Solvable potentials from below for a Coulomb-plus-quadratic potential in four dimensions

(a) A particle in four dimensions has H = −∇² + V with V = r²/4 + 10/r (ħ²/2m = 1). E₀ < E₁ < … are its levels among radial states. Bound the first levels from below, each by its own solvable potential, and enclose the spacing E₁ − E₀.
(b) As in (a), with V = r²/2 + 10/r.
(c) As in (a), with V = 9r² + 10/r.

Bounds are rounded outwards (lower ones down, upper ones up). Percentages and bounds on E₁ − E₀ come from the rounded numbers as printed.

(a) Here ∇²ψ = ψ″ + 3ψ′/r, with weight r³.

By the min–max principle, V ≥ V₀ + C everywhere puts each level at least C above the matching level of V₀. The best V₀ can differ for each n.

Level n = 0. The harmonic potential V₀ = r²/16 has levels eₙ = (1/4)(4n + 4). Since
  r(V − V₀ − 5) = 3r³/16 − 5r + 10 = (r − 3)²(3r/16 + 71/64) + (1/64)(r − 1)² ≥ 0
min–max gives E₀ ≥ 1 + 5 = 6.

Level n = 1. The harmonic potential V₀ = r²/9 has levels eₙ = (1/3)(4n + 4). Since
  r(V − V₀ − 363/80) = 5r³/36 − 363r/80 + 10 = (r − 33/10)²(5r/36 + 11/12) + 7/400 ≥ 0
min–max gives E₁ ≥ 8/3 + 363/80 = 1729/240.

Level n = 2. With the same comparison to V₀ = r²/9, min–max gives E₂ ≥ 4 + 363/80 = 683/80.

Upper bounds. The eigenvalues of H on any two-dimensional subspace, its Ritz values, lie above E₀ and E₁ in turn. Take φ = r⁷ e^(−3r) and the orthogonal χ = (r − 3)φ. Matrix elements are taken as (g, Hh) = ∫(g′h′ + Vgh). Averaging over the normalized φ², ⟨rⁿ⁺¹⟩/⟨rⁿ⟩ = (n + 18)/6, so ⟨1/r²⟩ = 9/68, ⟨1/r⟩ = 6/17, ⟨r⟩ = 3, ⟨r²⟩ = 19/2, ⟨r³⟩ = 95/3 and ⟨r⁴⟩ = 665/6. Then
  (φ, Hφ) = ⟨r²/4 + 9 − 32/r + 49/r²⟩ = 19/8 + 9 − 192/17 + 441/68 = 893/136
  (φ, Hχ) = ⟨r³/4 − 3r²/4 + 9r − 62 + 152/r − 147/r²⟩ = 95/12 − 57/8 + 27 − 62 + 912/17 − 1323/68 = −7/408
  (χ, Hχ) = ⟨r⁴/4 − 3r³/2 + 45r²/4 − 92r + 355 − 624/r + 441/r²⟩ = 665/24 − 95/2 + 855/8 − 276 + 355 − 3744/17 + 3969/68 = 215/51
  ‖χ‖² = ⟨r² − 6r + 9⟩ = 19/2 − 18 + 9 = 1/2
The Ritz values solve (E − 893/136)(E − 430/51) = 49/83232, so E₀ ≤ 6119/816 − √((761/816)² + 49/83232) < 6.57 and E₁ ≤ 6119/816 + √((761/816)² + 49/83232) < 8.44.

So 6.00 ≤ E₀ ≤ 6.57 and 7.20 ≤ E₁ ≤ 8.44, which gives 0.63 ≤ E₁ − E₀ ≤ 2.44. Numerically (not certified) the levels are 6.528, 8.317 and 10.137, so the lower bounds 6.00, 7.20 and 8.53 miss by 30%, 62% and 90% of the first spacing.

(b) Level n = 0. The harmonic potential V₀ = r²/9 has levels eₙ = (1/3)(4n + 4). Since
  r(V − V₀ − 32/5) = 7r³/18 − 32r/5 + 10 = (r − 12/5)²(7r/18 + 4/15) + (8/5)(r − 23/10)² ≥ 0
min–max gives E₀ ≥ 4/3 + 32/5 = 116/15.

Level n = 1. The harmonic potential V₀ = r²/4 has levels eₙ = (1/2)(4n + 4). Since
  r(V − V₀ − 11/2) = r³/4 − 11r/2 + 10 = (r − 8/3)²(r/4 + 119/96) + (3/32)(r − 32/9)² ≥ 0
min–max gives E₁ ≥ 4 + 11/2 = 19/2.

Level n = 2. With the same comparison to V₀ = r²/4, min–max gives E₂ ≥ 6 + 11/2 = 23/2.

Upper bounds. Take φ = r⁵ e^(−3r) and the orthogonal χ = (r − 7/3)φ. Averaging over the normalized φ², ⟨rⁿ⁺¹⟩/⟨rⁿ⟩ = (n + 14)/6, so ⟨1/r²⟩ = 3/13, ⟨1/r⟩ = 6/13, ⟨r⟩ = 7/3, ⟨r²⟩ = 35/6, ⟨r³⟩ = 140/9 and ⟨r⁴⟩ = 1190/27. Then
  (φ, Hφ) = ⟨r²/2 + 9 − 20/r + 25/r²⟩ = 35/12 + 9 − 120/13 + 75/13 = 1319/156
  (φ, Hχ) = ⟨r³/2 − 7r²/6 + 9r − 44 + 230/(3r) − 175/(3r²)⟩ = 70/9 − 245/36 + 21 − 44 + 460/13 − 175/13 = −49/468
  (χ, Hχ) = ⟨r⁴/2 − 7r³/3 + 211r²/18 − 68r + 577/3 − 2240/(9r) + 1225/(9r²)⟩ = 595/27 − 980/27 + 7385/108 − 476/3 + 577/3 − 4480/39 + 1225/39 = 6073/1404
  ‖χ‖² = ⟨r² − 14r/3 + 49/9⟩ = 35/6 − 98/9 + 49/9 = 7/18
The Ritz values solve (E − 1319/156)(E − 6073/546) = 343/12168, so E₀ ≤ 21379/2184 − √((971/728)² + 343/12168) < 8.45 and E₁ ≤ 21379/2184 + √((971/728)² + 343/12168) < 11.14.

So 7.73 ≤ E₀ ≤ 8.45 and 9.50 ≤ E₁ ≤ 11.14, which gives 1.05 ≤ E₁ − E₀ ≤ 3.41. Numerically (not certified) the levels are 8.404, 10.946 and 13.533, so the lower bounds 7.73, 9.50 and 11.50 miss by 27%, 57% and 80% of the first spacing.

(c) Level n = 0. The harmonic potential V₀ = 4r² has levels eₙ = 2(4n + 4). Since
  r(V − V₀ − 15) = 5r³ − 15r + 10 = (r − 1)²(5r + 10) ≥ 0
min–max gives E₀ ≥ 8 + 15 = 23.

Level n = 1. The harmonic potential V₀ = 25r²/4 has levels eₙ = (5/2)(4n + 4). Since
  r(V − V₀ − 61/5) = 11r³/4 − 61r/5 + 10 = (11/4)r(r − 4/3)² + (22/3)(r − 7/6)² + r/45 + 1/54 ≥ 0
min–max gives E₁ ≥ 20 + 61/5 = 161/5.

Level n = 2. With the same comparison to V₀ = 25r²/4, min–max gives E₂ ≥ 30 + 61/5 = 211/5.

Upper bounds. Take φ = r⁴ e^(−6r) and the orthogonal χ = (r − 1)φ. Averaging over the normalized φ², ⟨rⁿ⁺¹⟩/⟨rⁿ⟩ = (n + 12)/12, so ⟨1/r²⟩ = 72/55, ⟨1/r⟩ = 12/11, ⟨r⟩ = 1, ⟨r²⟩ = 13/12, ⟨r³⟩ = 91/72 and ⟨r⁴⟩ = 455/288. Then
  (φ, Hφ) = ⟨9r² + 36 − 38/r + 16/r²⟩ = 39/4 + 36 − 456/11 + 1152/55 = 5553/220
  (φ, Hχ) = ⟨9r³ − 9r² + 36r − 80 + 58/r − 16/r²⟩ = 91/8 − 39/4 + 36 − 80 + 696/11 − 1152/55 = −21/440
  (χ, Hχ) = ⟨9r⁴ − 18r³ + 45r² − 122r + 149 − 78/r + 16/r²⟩ = 455/32 − 91/4 + 195/4 − 122 + 149 − 936/11 + 1152/55 = 5409/1760
  ‖χ‖² = ⟨r² − 2r + 1⟩ = 13/12 − 2 + 1 = 1/12
The Ritz values solve (E − 5553/220)(E − 16227/440) = 1323/48400, so E₀ ≤ 27333/880 − √((5121/880)² + 1323/48400) < 25.3 and E₁ ≤ 27333/880 + √((5121/880)² + 1323/48400) < 36.9.

So 23.0 ≤ E₀ ≤ 25.3 and 32.2 ≤ E₁ ≤ 36.9, which gives 6.9 ≤ E₁ − E₀ ≤ 13.9. Numerically (not certified) the levels are 24.94, 35.99 and 47.25, so the lower bounds 23.0, 32.2 and 42.2 miss by 18%, 34% and 46% of the first spacing.